Closed-form bounds for a benzenoid C₃₄H₂₀ hydrocarbon of eight rings in the Hubbard model

The molecule is C₃₄H₂₀, with the SMILES c1ccc2c(c1)ccc1cc3c(ccc4c3ccc3ccc5ccc6ccccc6c5c34)cc12. Its 34 carbons, numbered in that order, have one π orbital each, and the 41 bonds are 1–2–3–4–5–6, 7–8–…–32, 33–34, 1–6, 4–34, 5–7, 9–34, 11–16, 12–33, 15–32, 19–32, 22–31 and 25–30. The Hamiltonian is H = −t Σ hᵢⱼ + U Σ nᵢ↑nᵢ↓, where hᵢⱼ = Σσ (c†ᵢσ cⱼσ + h.c.) hops along a bond. Here t = 1 and U = 3, so energies are in units of t.

We bracket E₀, the lowest energy of this finite lattice model with 34 π electrons, from the bond graph and its spectrum. Working figures are rounded, while bounds come from interval arithmetic.

Bounds are rounded outwards (lower ones down, upper ones up), and working figures to the nearest. Gaps and percentages come from the printed bounds.

The graph is bipartite, with the 17 atoms 1, 3, 5, 8, 10, 12, 14, 16, 18, 20, 22, 24, 26, 28, 30, 32 and 34 on one sublattice and 17 on the other, so by Lieb's theorem the ground state has spin 0. Its adjacency matrix A has no zero eigenvalues, and the eigenvalues are ±x, where y = x² solves y¹⁷ − 41y¹⁶ + 758y¹⁵ − … − 2500 = 0. So x = 2.5866, 2.4633, 2.2750, 2.0489, 1.8124, 1.6691, 1.4965, 1.4866, 1.3266, 1.3086, 1.1404, 1.1201, 0.8525, 0.7921, 0.6492, 0.6016 and 0.4278. Dropping the repulsion gives E₀ ≥ −2Σx ≥ −48.115.

At half filling the repulsion equals 1.5Σ(nᵢ − 1)². Shared equally among each atom's bonds, it leaves 41 dimers, whose lowest states are singlets at w/2 − √(w²/4 + 4), with w the mean of 3/degree over the two ends.

degrees | bonds | w | energy ≥
2 and 2 | 11 | 3/2 | −1.3861
2 and 3 | 18 | 5/4 | −1.4704
3 and 3 | 12 | 1 | −1.5616

These add up to −60.4535, worse than dropping the repulsion. Give each atom all of its repulsion and half of each hop. Its d neighbours act as one orbital with hopping √d/2, so that star's lowest energy is 0.75 − √(0.5625 + d). With 20 of degree 2 and 14 of degree 3, E₀ ≥ −20×0.8508 − 14×1.1375 = −32.9410.

Langer and Mattis's bound splits H − 25.5 by spin, into two copies of Tσ + 0.75Σsᵢ(nᵢσ − ½), where Tσ is one spin's hopping and sᵢ = 2nᵢ,−σ − 1 = ±1 is conserved. With s the diagonal matrix of those signs, each is at least −½tr√(A² + 0.5625 − 0.75(As + sA)). Changing sign on one sublattice reverses only the last term, so by concavity it can be dropped:
E₀ ≥ 25.5 − tr√(A² + 0.5625) ≈ 25.5 − 2(2.6931 + 2.5749 + 2.3954 + 2.1819 + 1.9615 + 1.8299 + 1.6739 + 1.6651 + 1.5239 + 1.5083 + 1.3649 + 1.3480 + 1.1355 + 1.0908 + 0.9919 + 0.9615 + 0.8634) = −30.0278, and the certified bound is E₀ ≥ −30.028.

For upper bounds, let the two spins fill the negative levels of −A with opposite staggered potentials ±Δ. At Δ = 0.8, with ω = √(x² + Δ²), each eigenvalue ±x contributes −x²/ω to the hopping energy and Δ/ω to the total staggered moment.

x | eigenvalues | ω | x²/ω | Δ/ω
2.5866 | 2 | 2.7075 | 2.4711 | 0.2955
2.4633 | 2 | 2.5900 | 2.3428 | 0.3089
2.2750 | 2 | 2.4116 | 2.1461 | 0.3317
2.0489 | 2 | 2.1995 | 1.9086 | 0.3637
1.8124 | 2 | 1.9811 | 1.6581 | 0.4038
1.6691 | 2 | 1.8509 | 1.5052 | 0.4322
1.4965 | 2 | 1.6969 | 1.3198 | 0.4714
1.4866 | 2 | 1.6882 | 1.3091 | 0.4739
1.3266 | 2 | 1.5492 | 1.1360 | 0.5164
1.3086 | 2 | 1.5338 | 1.1165 | 0.5216
1.1404 | 2 | 1.3930 | 0.9336 | 0.5743
1.1201 | 2 | 1.3765 | 0.9115 | 0.5812
0.8525 | 2 | 1.1691 | 0.6216 | 0.6843
0.7921 | 2 | 1.1258 | 0.5573 | 0.7106
0.6492 | 2 | 1.0303 | 0.4091 | 0.7765
0.6016 | 2 | 1.0010 | 0.3616 | 0.7992
0.4278 | 2 | 0.9072 | 0.2017 | 0.8818

The hopping energy is −41.8194, and the moment per atom is m = 0.53688. Each atom's double occupancy is (1 − mᵢ²)/4, and uneven moments only lower the total, so this spin-density wave's repulsion is at most 25.5(1 − m²) ≈ 18.1499, and E₀ ≤ −23.669. A self-consistent unrestricted determinant reaches −23.731, with |n↑ − n↓| = 0.62 (10, 33), 0.60 (7, 8, 13), 0.59 (6, 14, 17, 18, 20, 21, 23, 24, 26), 0.58 (3, 29), 0.57 (2, 28), 0.56 (1, 27), 0.49 (31), 0.48 (11, 16, 32, 34), 0.47 (4, 9, 15, 30) and 0.46 (5, 12, 19, 22, 25) on the atoms in brackets.

The free determinant Φ can also be mixed with Σ(nᵢ↑ − ½)(nᵢ↓ − ½)Φ. Φ's bond orders pᵢⱼ = (sign A)ᵢⱼ run from 0.450 on 4–34 to 0.779 on 7–8. Before rounding, they have Σp⁴ = 5.735 over all pairs and Σp³ = 8.889 over bonds. By Wick's theorem the new state has norm² v = (34 + 2×5.735)/16 = 2.842, and lies (48.115 + 2×8.889)/(4v) = 5.796 above Φ. This two-state mixture has about −22.615 + 2.898 − √(2.898² + 9v), and gives E₀ ≤ −25.545.

A product of singlets puts the six-electron ground state on the hexagons {1, 2, 3, 4, 5, 6}, {9, 10, 11, 12, 33, 34}, {15, 16, 17, 18, 19, 32} and {22, 23, 24, 25, 30, 31} (at most −4.4333 each) and the two-electron one on 7–8, 13–14, 20–21, 26–27 and 28–29 (1.5 − √6.25 = −1.0000 each). The other 12 bonds average to zero, so E₀ ≤ −22.733.

With the two-state mixture, −30.028 ≤ E₀ ≤ −25.545, a gap of 18% of that state's binding energy from separate atoms. The ground state is also a trial state at any other U′, with energy E₀ + (U′ − 3)D, where D = Σ⟨nᵢ↑nᵢ↓⟩. Langer and Mattis's bound is −44.105 at U′ = 0.5 and −17.969 at U′ = 7.5, so (−17.969 + 25.545)/4.5 ≤ D ≤ (−25.545 + 44.105)/2.5. The mean double occupancy D/34 therefore lies between 0.049 and 0.219.